An electron in a layer with a magnetic field: local-energy bounds

In effective atomic units, H = −½ d²/dz² + 18(z − 0.25)² acts in the 1D continuum region 0 < z < 1, with ψ = 0 on both walls. A magnetic field B = 6 lies in the plane of the walls, and the momentum along them centres its parabola at z = 0.25. Bound E, the lowest level, from both sides.

Bounds, including intermediate ones, are rounded outwards (lower ones down, upper ones up). Gaps and shortfalls come from the printed numbers.

Since 1.125 − 9z + 18z² ≥ 0, and the lowest level without it is at least 4.934, E ≥ 4.934.

Put z = x and write ψ = f(x). On 0 < x < 1,
  Hf = [−4f″ + (9 − 72x + 144x²)f]/8.
The boundary conditions are f(0) = 0 and f(1) = 0. If f > 0 inside, E lies between the extremes of the local energy e = Hf/f (Barta). For e to stay finite, f needs f″(0) = 0 and f″(1) = 0.

Degree 4 allows:
  f = x(1 − x)(1 + x − x²) = x − 2x³ + x⁴,
  f′ = 1 − 6x² + 4x³,
  f″ = −12x + 12x²,
  8·Hf = 57x − 120x² + 126x³ + 153x⁴ − 360x⁵ + 144x⁶,
  e = (57 − 63x + 63x² + 216x³ − 144x⁴)/(8 + 8x − 8x²).
Expand both polynomials in x^j(1 − x)^(4 − j):
j | numerator | denominator | ratio
0 | 57 | 8 | 7.1
1 | 165 | 40 | 4.1
2 | 216 | 64 | 3.4
3 | 381 | 40 | 9.5
4 | 129 | 8 | 16.1
The denominators are positive, so f has no other zero and e is a weighted mean of the ratios. Rows 2 and 4, rounded outwards, prove 3.3 ≤ E ≤ 16.2.

Degree 7 does better:
  f = x(1 − x)(3 + 3x − 2x² − 10x³ + 11x⁴ − 3x⁵) = 3x − 5x³ − 8x⁴ + 21x⁵ − 14x⁶ + 3x⁷,
  f′ = 3 − 15x² − 32x³ + 105x⁴ − 84x⁵ + 21x⁶,
  f″ = −30x − 96x² + 420x³ − 420x⁴ + 126x⁵,
  8·Hf = 147x + 168x² − 1293x³ + 1968x⁴ − 459x⁵ − 2790x⁶ + 4059x⁷ − 2232x⁸ + 432x⁹,
  e = (147 + 315x − 978x² + 990x³ + 531x⁴ − 2259x⁵ + 1800x⁶ − 432x⁷)/(24 + 24x − 16x² − 80x³ + 88x⁴ − 24x⁵).
Expand both polynomials in x^j(1 − x)^(7 − j):
j | numerator | denominator | ratio
0 | 147 | 24 | 6.13
1 | 1344 | 192 | 7.00
2 | 3999 | 632 | 6.33
3 | 5970 | 1040 | 5.74
4 | 6156 | 928 | 6.63
5 | 3306 | 464 | 7.13
6 | 864 | 128 | 6.75
7 | 114 | 16 | 7.13
Rows 3 and 5 prove 5.74 ≤ E ≤ 7.13. Subdivision sharpens that to 6.12 ≤ E ≤ 7.13, with e least at x = 0.

The next level is Δ ≈ 15.7 higher. Polynomials fitted to flatten e about a numerical solution's energy, checked exactly, give:
degree | lower | upper | gap/Δ | seconds
6 | 5.7 | 7.4 | 0.11 | 0.008
8 | 6.39 | 6.57 | 0.011 | 0.01
10 | 6.4696 | 6.4783 | 5.5e-4 | 0.02
12 | 6.47352 | 6.47397 | 2.9e-5 | 0.02
15 | 6.4737429 | 6.4737443 | 8.9e-8 | 0.03

At E ≈ 6.474 the eigenfunction's series begins x − 1.78x³ − 1.5x⁴ + 2.75x⁵, and f/3 begins x − 1.67x³ − 2.67x⁴ + 7x⁵. The printed f of degree 7 has ⟨z⟩ ≈ 0.4666, against 0.4641 for the eigenfunction (both uncertified). Its bounds are 0.064 Δ apart, while its mean energy is only 6.9e-5 Δ above E (from unrounded values). The comparison bound falls short of the best upper bound by 0.098 Δ (potential's minimum).

The lowest level of H + gz is concave in g, with slope ⟨z⟩. Local-energy bounds put it above 6.520133 at g = 0.1, above 6.427314 at g = −0.1 and below 6.473744 at g = 0. The two chords give 0.46389 ≤ ⟨z⟩ ≤ 0.46430.